Relaxation rate of a birth–death process with saturating self-activation

A count n = 0, 1, 2, … rises by one at rate b(n) = 16 + n/(n + 1) (inflow + saturating self-activation) and falls by one at rate d(n) = 3n (decay). Bound the generator's gap Δ, with no cut-off on n.

Bounds are rounded outwards (lower ones down, upper ones up), and the constant B in Hardy's inequality is rounded up. Percentages come from the printed bounds.

For any observable f, the differences f(n+1) − f(n) decay under a tridiagonal matrix whose row n is −d(n), a(n) = b(n) + d(n+1), −b(n+1). Constants drop out, so its lowest level is Δ. A positive trial vector with successive ratios v(n) gives Chen's Barta-type bound Δ ≥ inf κ(n), κ = a(n) − d(n)/v(n−1) − b(n+1)v(n).
With v = 1, κ = (3n² + 9n + 5)/[(n + 1)(n + 2)], and runs 2.5, 17/6, 35/12, 2.95, 89/30, 125/42, …. Its least value is at n = 0, so Δ ≥ 5/2.

From π(n+1)/π(n) = b(n)/d(n+1), the equilibrium π runs 0.0040, 0.021, 0.058, 0.108, 0.151, 0.169, 0.158, 0.127, 0.089, 0.056, 0.031, 0.016, 0.0076, 0.0033, …, with median 5. Hardy's inequality gives Δ ≥ 1/(4B), where B is the largest product of a tail's probability and the resistance Σ1/(πb) between it and the median. From the unrounded π, the largest on each side are 0.191 × 0.949 for n ≤ 3 and 0.205 × 1.20 for n ≥ 8. So Δ ≥ 1/(4 × 0.246) ≥ 1.01.

To force κ ≥ x, take p(n) = b(n+1)v(n) from the pivots p(n) = a(n) − x − b(n)d(n)/p(n−1):
n | b | d | a | p at x = 2.96, rounded down | at 2.98, up
0 | 16 | 0 | 19 | 16.04 | 16.02
1 | 16.5 | 3 | 22.5 | 16.45 | 16.44
2 | 50/3 | 6 | 77/3 | 16.62 | 16.61
3 | 16.75 | 9 | 28.75 | 16.71 | 16.7
4 | 16.8 | 12 | 31.8 | 16.77 | 16.75
5 | 101/6 | 15 | 209/6 | 16.81 | 16.78
6 | 118/7 | 18 | 265/7 | 16.84 | 16.8
7 | 16.875 | 21 | 40.875 | 16.87 | 16.81
8 | 152/9 | 24 | 395/9 | 16.9 | 16.8
9 | 16.9 | 27 | 46.9 | – | 16.76
10 | 186/11 | 30 | 549/11 | – | 16.67
11 | 203/12 | 33 | 635/12 | – | 16.45
12 | 220/13 | 36 | 727/13 | – | 15.91
13 | 237/14 | 39 | 825/14 | – | 14.46
14 | 254/15 | 42 | 929/15 | – | 9.77
15 | 16.9375 | 45 | 64.9375 | – | −16.05
As p(8) ≥ b(9), continue with v = 1. Then κ(9 + j) − 2.96 ≥ (j² + 21j + 85)/[25(j + 10)(j + 11)] ≥ 0, so Δ ≥ 2.96. The pivot −16.05 shows that a finite block has a level at or below 2.98, so Δ ≤ 2.98.

The same two tests, with x optimized:
pivots kept | tail v | Δ ≥ | Δ ≤ | width over the best upper bound | seconds
3 | 1 | 2.875 | 10.4 | 253% | 0.08
6 | 1 | 2.951 | 5.49 | 86% | 0.08
9 | 1 | 2.9655 | 3.68 | 24% | 0.08
12 | 1 | 2.96826 | 3.10 | 4.4% | 0.08
15 | 1 | 2.96858 | 2.982 | 0.45% | 0.08
18 | 1 | 2.96860 | 2.96924 | 0.022% | 0.09
21 | 1 | 2.96860 | 2.96863 | 0.0010% | 0.09

So 2.96860 ≤ Δ ≤ 2.96863, a width of 0.0010% of the upper bound. Hardy reaches 34% of that bound, and v = 1 reaches 84%. The test function n has ⟨b⟩/Var n ≈ 16.8/5.67, about 1.00 times that bound (uncertified).